Hooke's atom, between two solvable couplings

Two electrons in ℝ³ have H = ½(p₁² + p₂² + r₁² + r₂²) + V in oscillator units, with V = 15/r at distance r. In atomic units that is ω = 1/225. E is the lowest level with relative angular momentum 2 (a singlet) and an unexcited centre of mass.

Bounds are rounded outwards (lower ones down, upper ones up), and λ's fraction of the way between the solvable couplings is rounded down. Relative errors come from the printed numbers.

Write the state as f(r) times the free r² exp(−r²/4). On f, H = 5 + K + V, and means ⟨…⟩ have the weight r⁶ exp(−r²/2). Here Krᵏ = k rᵏ − k(k + 5) rᵏ⁻². With V = λ/r and ε = E − 5, f = Σcₖrᵏ needs k(k + 5)cₖ = λcₖ₋₁ + (k − 2 − ε)cₖ₋₂, with c₀ = 1.

To end at degree 5 the series needs ε = 5, and then c₁ = (1/6)λ, c₂ = −5/14 + (1/84)λ², c₃ = −(43/1008)λ + (1/2016)λ³, c₄ = 5/168 − (79/36288)λ² + (1/72576)λ⁴, c₅ = (29/12600)λ − (23/362880)λ³ + (1/3628800)λ⁵ and c₆ = −5/11088 + (4063/59875200)λ² − (1/855360)λ⁴ + (1/239500800)λ⁶. The largest zero of c₆, λ ≈ 14.223378, gives the nodeless ground state f ≈ 1 + 2.371r + 2.051r² + 0.8206r³ + 0.1533r⁴ + 0.01078r⁵.

To end at degree 6 the series needs ε = 6, and then c₁ = (1/6)λ, c₂ = −3/7 + (1/84)λ², c₃ = −(53/1008)λ + (1/2016)λ³, c₄ = 1/21 − (101/36288)λ² + (1/72576)λ⁴, c₅ = (23/5600)λ − (31/362880)λ³ + (1/3628800)λ⁵, c₆ = −1/693 + (1097/7484400)λ² − (41/23950080)λ⁴ + (1/239500800)λ⁶ and c₇ = −(3077/46569600)λ + (13891/5029516800)λ³ − (17/718502400)λ⁵ + (1/20118067200)λ⁷. The largest zero of c₇, λ ≈ 17.639653, gives likewise f ≈ 1 + 2.940r + 3.276r² + 1.795r³ + 0.5156r⁴ + 0.07420r⁵ + 0.004206r⁶.

ε(λ) is concave, being a minimum of linear functions, and λ = 15 lies at least 0.22733 of the way from 14.223378 to 17.639653, so ε ≥ 5 + 0.22733 ≥ 5.2273. The two exact states, used as trial states, give the tangents 5 + 0.776622 × 0.3007003 ≤ 5.2336 and 6 − 2.639653 × 0.2852304 ≤ 5.2471, whose slopes are their means of 1/r. The chord can be rescaled. Give the first problem 0.78 of the relative kinetic energy and 0.739 of the trap, and the second the rest. They use 14.223378(0.78³ × 0.739)^¼ + 17.639653(0.22³ × 0.261)^¼ ≈ 14.9956 of λ, so ε ≥ (17/2)√(0.78 × 0.739) + (19/2)√(0.22 × 0.261) − 7/2 ≥ 5.2298.

At λ = 15 itself, take ε = 5.228, the best from a scan, and stop at degree 6, working with exact coefficients and rounding only for display:
f ≈ 1 + 2.5r + 2.3051r² + 1.0003r³ + 0.21010r⁴ + 0.018456r⁵ + 0.00028539r⁶
(K + V − 5.228)f ≈ 7.299×10⁻⁵r⁵ + 0.0002203r⁶.
Both are positive, so Barta gives ε ≥ 5.228.
With 5.252 and degree 5:
f ≈ 1 + 2.5r + 2.3034r² + 0.99673r³ + 0.20723r⁴ + 0.017275r⁵
(K + V − 5.252)f ≈ −0.0003175r⁴ − 0.004353r⁵.
Their signs differ everywhere, so the mean energy is lower and ε ≤ 5.252.

⟨Krᵏ⟩ = 0 and ⟨r⟩ = μ = (16/5)√(2/π) ≈ 2.553231 give ⟨r²⟩ = 7, ⟨r³⟩ = 8μ, ⟨r⁴⟩ = 63, ⟨r⁵⟩ = 80μ, ⟨r⁶⟩ = 693, ⟨r⁷⟩ = 960μ and ⟨r⁸⟩ = 9009, and so on. So Barta's unrounded f has ⟨f²⟩ ≈ 5973.8, mean 5.228 + 0.0040517516 and variance 5.3273×10⁻⁶. The series ends at degree 7 with one change of sign at λ ≈ 14.84, where the second level is therefore at least 7, and it rises with λ, so Temple subtracts 5.3273×10⁻⁶/(7 − 5.2320517516).

Against the estimate ε ≈ 5.232048829 from 14 powers:
method | ε | relative error
chord | ≥ 5.2273 | 0.091%
rescaled chord | ≥ 5.2298 | 0.043%
series of degree 6 | ≥ 5.228 | 0.077%
Temple | ≥ 5.232048738 | 1.7×10⁻⁶%
better tangent | ≤ 5.2336 | 0.030%
series of degree 5 | ≤ 5.252 | 0.38%
mean of Barta's f | ≤ 5.2320518 | 5.7×10⁻⁵%
Hence 10.232048738 ≤ E ≤ 10.2320518.